Jaynes–Cummings–Hubbard model on the striped square lattice at filling 1

Each site of the infinite striped square lattice (rows of A sites alternate with rows of B sites) holds any number of photons a, and one two-level atom with lowering operator σ, so that n = a†a + σ†σ counts excitations. An A site (1/2 of all) has 2 AA bonds and 2 AB bonds, and a B site has 2 AB bonds and 2 BB bonds.
H = −Σ_AA K_ij − 2 Σ_AB K_ij − ½ Σ_BB K_ij + Σ u_i, with K_ij = a_i†a_j + h.c. and u = −10σ†σ − 20(a†σ + σ†a), to which B sites add 3n.
Bound e, the lowest energy per site at mean density ⟨n⟩ = 1.

Bounds and percentage ranges are rounded outwards (lower ends down, upper ends up), and the tail's coefficients down. Gaps and other percentages come from the printed numbers.

Anderson's bound writes H as a sum of overlapping cluster Hamiltonians h, each at least its lowest level. A chemical potential handles the density: replacing u by v = u + 16n shifts e by 16. Each h conserves N = Σ n, so small N can be diagonalized (levels at or near the minimum are rounded down, to certified floors). For the tail of large N, h is bounded by a sum of one-site floors, since ±K_ij ≤ n_i + n_j, and a tangent to the lower polariton, −5 − √(25 + 400n), gives u ≥ −5041/244 − (400/61)n before the shift on B.
An AA bond has h = −K₁₂ + (1/6)(v₁ + v₂). On |σ, σ⟩, |a, σ⟩, |a, a⟩, |aσ, 0⟩, |a², 0⟩ (symmetrized) it is [2, −(10/3)√2, 0, 0, 0; −(10/3)√2, 11/3, −(10/3)√2, −1, 0; 0, −(10/3)√2, 16/3, 0, −2; 0, −1, 0, 11/3, −(10/3)√2; 0, 0, −2, −(10/3)√2, 16/3]. For N = 0…5 the lowest levels are 0, −2.017, −3.5399, −3.476, −3.128, −2.61. For whole n the floor is (35/61)n − 3.4434 ≥ 0.56n − 3.4434 on each end, so h ≥ 0.56N − 6.8868, which is at least −3.5268 from N = 6 on.
An AB bond, from A to B, has h = −2K₁₂ + (1/3)v₁ + 0.4v₂. For N = 0…7 the lowest levels are 0, −3.795, −6.4809, −5.662, −4.243, −2.467, −0.447, 1.755. For whole n the floor is (70/61)n − 6.8867 ≥ 1.1n − 6.8867 on A and (908/305)n − 8.264 ≥ 1.1n − 8.264 on B, so h ≥ 1.1N − 15.1507, which is at least −6.3507 from N = 8 on.
A BB bond has h = −½K₁₂ + 0.1(v₁ + v₂). For N = 0…3 the lowest levels are 0, −0.866, −1.4647, −1.011. For whole n the floor is (227/305)n − 2.066 ≥ 0.7n − 2.066 on each end, so h ≥ 0.7N − 4.132, which is at least −1.332 from N = 4 on.
So e ≥ −16 + 1/2 × (−3.5399) − 6.4809 + 1/2 × (−1.4647) ≥ −24.984.

Trial states bound e from above. The best Gutzwiller product of one-site states that was found has probabilities P(0), P(1), … ≈ 0.008, 0.974, 0.018, <0.001, … with |⟨a⟩| = 0.21 and |⟨σ⟩| = 0.13 on A, and 0.018, 0.974, 0.008, <0.001, … with |⟨a⟩| = 0.19 and |⟨σ⟩| = 0.15 on B. From its unrounded amplitudes, on-site energy −23.8987 and hopping −0.2206 give e ≤ −24.119. Products of clusters of 2 sites, holding 1/2 of the AB bonds, give −24.235. Those of 4 sites, holding 3/4 of the AB bonds, give −24.300. A pair gas starts from n = 1 everywhere, each site in its lowest state, with energy −24.1155. Exciting a bond to the normalized first-order correction to its two sites costs Δ = 17.57, 16.56 and 17.57, with matrix element τ = 1.016, 2.003 and 0.5082 on AA, AB and BB bonds. Let ψ be the square root of a distribution that excites disjoint bonds with weight y² each, y = 0.055, 0.12 and 0.027. As ψ ≥ 0 and no off-diagonal element of H is positive, other hops can be dropped, and a bond that is excited with probability w adds at most w(Δ − 2τ/y). The monomer–dimer recursion gives w ≥ 0.002836, 0.01371 and 0.0006880. With 1/2, 1 and 1/2 bonds per site that adds at most −0.2650, so e ≤ −24.380.

In the table, a cluster's bonds first have equal weights within a class, each with its share of its ends. Then each u, n and bond gets its own weight. The chemical potential is optimized for every entry. Sectors up to the listed N are certified one by one, on symmetric states, which hold the lowest level by Perron–Frobenius. A star is all the bonds at one site. An asterisk means that the tail's floor is reached, so a higher N could do better. Gaps from the reweighted bounds to −24.380 are relative to T = 0.523, the size of the retained hopping energy in the pair gas.
clusters | sites | N ≤ | states in the largest sector | e ≥ (equal) | e ≥ (reweighted) | gap | seconds
bonds | 2, 2, 2 | 18 | 72 | −24.983 | −24.968 | 112% | 0.5
4-rings | 4 | 16 | 5520 | −24.707 | −24.707 | 63% | 1
stars | 5, 5 | 20 | 59481 | −26.382* | −24.569* | 36% | 88

For the stars, leaving the weights of n, of u or of the bonds unoptimized gives −25.235, −24.590 or −24.570. With all weights free, also making equivalent sites agree on every P(n) up to n = 4 gives −24.535. Thus −24.535 ≤ e ≤ −24.380, and the Gutzwiller bound is too high by 49% to 80% of T.

With the hopping scaled by s, using reweighted 4-rings:
s | e ≥ | Gutzwiller e ≤
1/4 | −24.151 | −24.115
1/2 | −24.258 | −24.115
3/4 | −24.440 | −24.115
5/4 | −25.065 | −24.335
3/2 | −25.522 | −24.778
2 | −26.714 (limited by the tail) | −26.040
As e is concave in s, the true hopping energy at s = 1 is at least (−25.522 + 24.38)/0.5 = −2.284 and at most (−24.38 + 24.151)/0.75 < −0.305.